Zero-range trimers of two identical ²³Na bosons and one ⁷Li atom

Two identical ²³Na bosons and one ⁷Li atom are at rest in the continuum, with orbital angular momentum L = 0. Units are such that ħ²/2m = 7/23 and 1. The ²³Na–⁷Li and ²³Na–²³Na pairs have zero-range s-wave forces, which act only while the third particle's wave number q is below Λ = 1. The scattering length is a₁ = −20, −100, −1000, ∞, 5000, 100 or 10 for the first, with a₂ = −300. Enclose the trimers' energies E = −B.

Bounds and ranges are rounded outwards (lower ends down, upper ends up), with λ and each entry of Schur's maximum rounded up. Percentage excesses come from the printed bounds.

Counting levels. Below the dimer threshold, the number of levels under −B equals the number of eigenvalues above 1 of the Skorniakov–Ter-Martirosian kernel K(q, q′) on 0 < q < Λ (Birman–Schwinger). With k = ħ²/2m, a pair ij and its spectator l have kinetic energy κp² + νq², where κ = kᵢ + kⱼ and ν = kₗ + kᵢkⱼ/κ, and d(q) is the pair's inverse scattering amplitude. Passing a particle k from a pair κ to a pair κ′ contributes w/(π sin φ) times the Legendre function Q₀(z) = artanh(1/z), where sin φ = k/√(κκ′) and w counts the exchanges:
²³Na–⁷Li has κ = 30/23 and ν ≈ 0.5377, so d₁(q) = √(0.4122q² + (23/30)B) − 1/a₁;
²³Na–²³Na has κ = 14/23 and ν = 53/46, so d₂(q) = √((53/28)q² + (23/14)B) − 1/a₂;
w = 1 and sin φ ≈ 0.7667 give K₁₁ ≈ 0.4152 Q₀[((30/23)q² + (30/23)q′² + B)/(2qq′)]/√(d₁(q) d₁(q′));
w = √2 and sin φ ≈ 0.3416 give K₁₂ ≈ 1.318 Q₀[((14/23)q² + (30/23)q′² + B)/((14/23)qq′)]/√(d₁(q) d₂(q′)).
K is symmetric, and its other blocks vanish. These decimals are rounded, and everything is calculated from the unrounded κ, ν and sin φ.

Scale invariance. At B = 1/a = 0 and without the cut-off, each block multiplies q^(is − 1/2) by 2w sinh(φs)/[s sin 2φ cosh(πs/2)], with q measured in units of √κ. At s = 0 these form the matrix [1.77483, 1.53562; 1.53562, 0], whose top eigenvalue is at most λ = 2.662. It falls to 1 at s₀ ∈ [1.10214, 1.10215], so when every a is infinite there is an Efimov tower, with energy ratios tending to exp(2π/s₀) ≈ 299.1. Since Q₀ is positive and falls as B grows, Schur's test rules out levels below −B if d(q) ≥ λq√(ν/κ) for all q < Λ. Take a₁ = 100, where the threshold is at B ≈ 0.0001304. The worst q is Λ, so B ≤ max of κ(λΛ√(ν/κ) + 1/a)² − νΛ², that is of 3.32 and 7.00.

Sharper tests. A trace of K² or K⁴ below 1 also excludes levels. For two-sided bounds, K is interpolated at n Gauss points on each of about 6 panels (more at shallower depths). Analyticity bounds the error in the Hilbert–Schmidt norm by a δ ∝ 3⁻ⁿ, and no eigenvalue moves by more. For the lowest level:
test | B ≥ | B ≤ | its excess over the best lower bound | time
Schur's test | – | 7.00 | 14988% | <0.01 s
tr K² < 1 | – | 0.0576 | 24% | 0.07 s
tr K⁴ < 1 | – | 0.046887 | 1.1% | 0.07 s
n = 7, δ ≈ 0.073 | 0.033 | 0.065 | 40% | 0.1 s
n = 10, δ ≈ 0.0027 | 0.0458 | 0.0470 | 1.3% | 0.1 s
n = 14, δ ≈ 3.3×10⁻⁵ | 0.046388 | 0.046403 | 0.017% | 0.1 s
n = 19, δ ≈ 1.4×10⁻⁷ | 0.04639528 | 0.04639543 | 0.00032% | 0.2 s
At that level K's largest eigenvalues in size are about 1.000, −0.322, 0.184, −0.046 and 0.038; all but the 1 are slack in the traces. The leading eigenvector is 76% ²³Na–⁷Li and 24% ²³Na–²³Na. As the depth below threshold shrinks, the three highest eigenvalues rise (uncertified; the trace runs over all, unrounded):
depth | first | second | third | tr K²
5 | 0.0314 | 0.00012 | 9.6×10⁻⁷ | 0.001084
0.5 | 0.3251 | 0.0168 | 0.00134 | 0.1174
0.05 | 0.9779 | 0.1750 | 0.0357 | 1.090
0.005 | 1.550 | 0.5039 | 0.1604 | 2.947
0.0005 | 1.985 | 0.9038 | 0.3725 | 5.352
5×10⁻⁶ | 2.913 | 1.618 | 0.8043 | 12.52
5×10⁻⁸ | 3.458 | 1.795 | 0.9165 | 16.86

The spectrum, with n = 19 (14 for the last column) and up to five levels. Depths are measured from the threshold.
a₁ | threshold B | depths of the levels | any other is shallower than
−20 | 0 | [0.02723, 0.02724] | 5×10⁻¹⁰
−100 | 0 | [0.03942, 0.03943] | 5×10⁻¹⁰
−1000 | 0 | [0.04248, 0.04249]; [0.0001056, 0.0001057] | 5×10⁻¹⁰
∞ | 0 | [0.04283, 0.04284]; [0.0001260, 0.0001261]; [1.578×10⁻⁷, 1.580×10⁻⁷] | 5×10⁻¹⁰
5000 | 5.217×10⁻⁸ | [0.04290, 0.04291]; [0.0001302, 0.0001303]; [3.625×10⁻⁷, 3.626×10⁻⁷]; [9.845×10⁻¹⁰, 9.848×10⁻¹⁰] | 5×10⁻¹⁰
100 | 0.0001304 | [0.04626, 0.04627]; [0.0002949, 0.0002950] | 1×10⁻⁸
10 | 0.01304 | [0.07233, 0.07234]; [7.493×10⁻⁵, 7.495×10⁻⁵] | 1×10⁻⁶
At a₁ = −20, −100 and −1000 the trimer is Borromean, as no pair binds.